Replacing the long-range repulsion in a 12-dot piece of the triangular lattice by a short-range lower bound

The dots, with one orbital each, lie on a triangular grid:

 1   2   3   4   5
   6   7       8   9
    10          11  12

The 19 nearest-neighbour bonds are 1–2–3–4–5, 6–7, 8–9, 11–12, 1–6, 2–6, 2–7, 3–7, 4–8, 5–8, 5–9, 6–10, 7–10, 8–11, 9–11 and 9–12. The Hamiltonian is H = −t Σ hᵢⱼ + U Σ nᵢ↑nᵢ↓ + Σ Vᵢⱼnᵢnⱼ, where hᵢⱼ = Σσ (c†ᵢσ cⱼσ + h.c.) hops along a bond. Here t = 1 and U = 4, so energies are in units of t. The last sum has each pair of dots once. At r spacings apart, Vᵢⱼ is 1/r rounded to 0.01.

E₀ is the lowest energy of this finite extended Hubbard model with three electrons. How much of the repulsion can a short-range model keep, while staying below it as an operator?

Bounds are rounded outwards (lower ones down, upper ones up), and the uniform repulsion W is rounded down. Errors come from the printed numbers.

Up to one-body terms the repulsion is ½Σᵢⱼ Vᵢⱼnᵢnⱼ, with Vᵢᵢ = U. Some of its rows are:
dot 1: 4.00, 1.00, 0.50, 0.33, 0.25, 1.00, 0.58, 0.28, 0.22, 0.50, 0.23, 0.19
dot 2: 1.00, 4.00, 1.00, 0.50, 0.33, 1.00, 1.00, 0.38, 0.28, 0.58, 0.29, 0.23
dot 3: 0.50, 1.00, 4.00, 1.00, 0.50, 0.58, 1.00, 0.58, 0.38, 0.50, 0.38, 0.29
dot 4: 0.33, 0.50, 1.00, 4.00, 1.00, 0.38, 0.58, 1.00, 0.58, 0.38, 0.50, 0.38
dot 5: 0.25, 0.33, 0.50, 1.00, 4.00, 0.28, 0.38, 1.00, 1.00, 0.29, 0.58, 0.50
dot 6: 1.00, 1.00, 0.58, 0.38, 0.28, 4.00, 1.00, 0.33, 0.25, 1.00, 0.28, 0.22

Put xᵢ = nᵢ − ρᵢ, with ρ = (0.17, 0.35, 0.2, 0.17, 0.23, 0.36, 0.33, 0.31, 0.34, 0.15, 0.24, 0.15) rounded from the density of H's numerical ground state, so that Σxᵢ = 0; all eigenvalues below are on such neutral vectors. If V − W is positive semidefinite on them, dropping ½x·(V − W)x can only lower the energy. This is Onsager's argument, and it leaves the repulsion W and a one-body potential. The simpler model's ground state, tried in the full H, also gives an upper bound. A uniform on-site W can be as large as V's least eigenvalue, 2.624, whose charge pattern is (0.01, −0.24, 0.48, −0.54, 0.26, 0.18, −0.21, 0.35, −0.33, −0.002, −0.13, 0.19). With W = 2.62, the dropped term's mean in H's numerical ground state is spread over V's eigenvectors as follows.

eigenvalue v | ⟨x²⟩ along it | ½(v − 2.62)⟨x²⟩
2.624 | 0.2330 | 0.0005
2.747 | 0.2698 | 0.017
2.766 | 0.2741 | 0.020
2.777 | 0.2710 | 0.021
2.831 | 0.2355 | 0.025
3.085 | 0.2126 | 0.049
3.199 | 0.2319 | 0.067
3.595 | 0.1993 | 0.097
3.740 | 0.1835 | 0.103
4.313 | 0.1614 | 0.137
6.138 | 0.0858 | 0.151

A small semidefinite program then chooses, for each of three ranges, a W that is positive semidefinite on neutral vectors and makes that mean nearly least, and V − W ⪰ 0 is checked exactly after rounding. The longest-ranged W is not shown. The table has each entry where some W isn't 0.

dot or pair | V | W on-site | W up to one bond
1 | 4.00 | 2.91 | 3.48
2 | 4.00 | 2.69 | 3.27
3 | 4.00 | 2.65 | 3.25
4 | 4.00 | 2.33 | 3.18
5 | 4.00 | 2.81 | 3.20
6 | 4.00 | 2.69 | 3.35
7 | 4.00 | 2.67 | 3.19
8 | 4.00 | 2.65 | 2.99
9 | 4.00 | 2.67 | 3.37
10 | 4.00 | 2.90 | 3.44
11 | 4.00 | 2.82 | 3.48
12 | 4.00 | 2.68 | 3.65
1–2 | 1.00 | 0 | 0.41
1–6 | 1.00 | 0 | 0.43
2–3 | 1.00 | 0 | 0.35
2–6 | 1.00 | 0 | 0.35
2–7 | 1.00 | 0 | 0.28
3–4 | 1.00 | 0 | 0.37
3–7 | 1.00 | 0 | 0.29
4–5 | 1.00 | 0 | 0.32
4–8 | 1.00 | 0 | 0.21
5–8 | 1.00 | 0 | 0.14
5–9 | 1.00 | 0 | 0.32
6–7 | 1.00 | 0 | 0.34
6–10 | 1.00 | 0 | 0.43
7–10 | 1.00 | 0 | 0.38
8–9 | 1.00 | 0 | 0.25
8–11 | 1.00 | 0 | 0.30
9–11 | 1.00 | 0 | 0.47
9–12 | 1.00 | 0 | 0.56
11–12 | 1.00 | 0 | 0.59

Each interacting model's energy is certified by Cholesky factorization in every spin sector, in about 0.05 s. The best determinant found gives −7.650, which is 0.166 above the last row's upper bound. Errors are measured from that bound, as shares of this correlation energy.

W | largest eigenvalue of V − W | dropped term's mean in H's state | Σ⟨nᵢ↑nᵢ↓⟩ in the simpler model | E₀ ≥ | E₀ ≤ | lower bound's error
none (Hartree) | 6.14 | 3.777 | 0.17 | −11.778 | −7.577 | 2387%
uniform on-site | 3.52 | 0.688 | 0.10 | −8.529 | −7.789 | 430%
on-site | 3.41 | 0.592 | 0.10 | −8.436 | −7.787 | 373%
up to one bond | 1.72 | 0.146 | 0.09 | −7.967 | −7.812 | 91%
up to two bonds | 0.19 | 0.061 | 0.09 | −7.878 | −7.816 | 37%
all of V | 0.00 | 0.000 | 0.09 | −7.817 | −7.816 | –

Cutting V off in the fluctuations x, while keeping the one-body potential, isn't safe. Taking U alone or U and the bonds' Vᵢⱼ as W leaves least eigenvalues of −1.38 and −1.40 in V − W, and gives energies of about −6.893 and −7.632, both above E₀.